Density-matrix conditions for a six-site piece of the square lattice in the Hubbard model

The sites, with one orbital each, lie on a square grid:

 1   2   3
     4   5   6

The six nearest-neighbour bonds are 1–2–3, 4–5–6, 2–4 and 3–5. The Hamiltonian is H = −t Σ hᵢⱼ + U Σ nᵢ↑nᵢ↓, where hᵢⱼ = Σσ (c†ᵢσ cⱼσ + h.c.) hops along a bond. Here t = 1 and U = 8, so energies are in units of t.

We bound E₀, the lowest energy of this finite lattice model with six electrons and any spin, by minimizing ⟨H⟩ under conditions that every two-electron density matrix obeys. The dual solutions are verified in interval arithmetic.

Bounds are rounded outwards (lower ones down, upper ones up, after a tiny safety margin that can shift even round values). Gaps, gains and their percentages come from the printed numbers.

The one-electron levels are ±2.236, ±1 and 0 (twice), so six free electrons leave an open shell, with two in the two orbitals at 0. The best determinant found, with Sᶻ = 1, gives E₀ ≤ −1.454 and a Lanczos vector of spin 1 over 400 determinants gives E₀ ≤ −1.817, a correlation energy of 0.363.

Averaged over spin rotations and the four permutations of the sites that preserve H, the one- and two-electron density matrices have 135 distinct entries, which fix ⟨H⟩ and are tied by ⟨Σnᵢ⟩ = 6 and ⟨c†c(Σnᵢ − 6)⟩ = 0. Condition D asks for ⟨A†A⟩ ≥ 0 for every combination A of products cc, which gives blocks of 21 singlet and 15 triplet pairs. Alone, it lets all 15 electron pairs take the ground state of two electrons with the one-body terms divided by 5. That energy is at least −0.7219 for a singlet and −0.6473 for a triplet, so E₀ ≥ 15×(−0.7219) = −10.8285. This puts 4.83 electrons in one orbital.

Q does the same for c†c†, and G for c†c less a constant, with 36 charge and 36 spin operators. T1 and T2 ask for ⟨A†A + AA†⟩ ≥ 0 with A made of ccc or of c†cc, in which three-electron terms cancel; T2 has 216 spin-½ and 90 spin-3/2 operators. Symmetry splits the blocks further.

conditions | largest block | seconds | E₀ ≥ | gap/correlation energy
DQ | 10 | 0.07 | −3.021 | 332%
DG | 14 | 0.1 | −2.145 | 90%
DQG | 14 | 0.09 | −2.122 | 84%
DQG + T1 | 23 | 0.1 | −1.983 | 46%
DQG + T2 terms within a bond | 15 | 0.1 | −2.110 | 81%
DQG + T2 terms on any two sites | 36 | 0.2 | −1.915 | 27%
DQG + T1 + T2 | 72 | 0.7 | −1.866 | 13%

The optima found violate the missing conditions by these lowest eigenvalues, for A with a unit vector of coefficients over distinct products of spin orbitals.

optimum | Q (singlet, triplet) | G (charge, spin) | T1 (spin ½, 3/2) | T2 (spin ½, 3/2)
D | −1.8, −1.8 | −3.6, −9.7 | −1.9, −1.9 | −9.7, −9.7
DQ | imposed | −0.60, −0.44 | −0.32, −0.19 | −0.66, −0.61
DG | −0.047, −0.0037 | imposed | −0.089, −0.054 | −0.12, −0.093
DQG | imposed | imposed | −0.096, −0.050 | −0.13, −0.092
DQG + T1 | imposed | imposed | imposed | −0.035, −0.046

A most violated T2 operator at the DQG optimum has 0.02%, 79.18% and 20.80% of its weight on one, two and three sites. Of the 0.256 that T1 and T2 gain together, T1 alone brings 54% and T2 within bonds 5%. Taking one block out of DQG lowers its unrounded bound by 0.239 for G's spin block, 0.076 for G's charge block, 0.023 for D's singlets and 0.023 for Q's singlets, and by under 0.001 for D's triplets or Q's triplets. Some of the uncertified optimal moments compare with the symmetry-averaged trial state's as follows.

moment | DQ | DQG | all five | trial state
⟨n₁↑n₁↓⟩ | 0.024 | 0.022 | 0.021 | 0.020
⟨n₂↑n₂↓⟩ | 0.040 | 0.047 | 0.049 | 0.047
⟨n₃↑n₃↓⟩ | 0.027 | 0.030 | 0.032 | 0.030
⟨h₁₂⟩ | 0.975 | 0.720 | 0.666 | 0.659
⟨h₂₃⟩ | 0.632 | 0.564 | 0.539 | 0.515
⟨S₁·S₂⟩ | −0.959 | −0.518 | −0.449 | −0.442
⟨S₂·S₃⟩ | −0.439 | −0.294 | −0.312 | −0.320
natural occupation 2 | 1.633 | 1.440 | 1.379 | 1.363
natural occupation 3 | 1.000 | 1.000 | 1.000 | 1.000
natural occupation 4 | 1.000 | 1.000 | 0.999 | 1.000
natural occupation 5 | 0.367 | 0.561 | 0.621 | 0.637

As U varies, the first three rungs give these lower bounds.

U | best determinant | trial spin | E₀ ≤ | DQ | DG | DQG | last gap/correlation energy
−4 | −14.260 | 0 | −15.086 | −60.001 | −15.338 | −15.317 | 28%
1 | −5.258 | 1 | −5.333 | −5.521 | −5.383 | −5.374 | 55%
2 | −4.153 | 1 | −4.398 | −4.880 | −4.544 | −4.523 | 51%
4 | −2.663 | 1 | −3.086 | −4.016 | −3.372 | −3.341 | 60%
8 | −1.454 | 1 | −1.817 | −3.021 | −2.145 | −2.122 | 84%
16 | −0.744 | 1 | −0.964 | −2.049 | −1.218 | −1.211 | 112%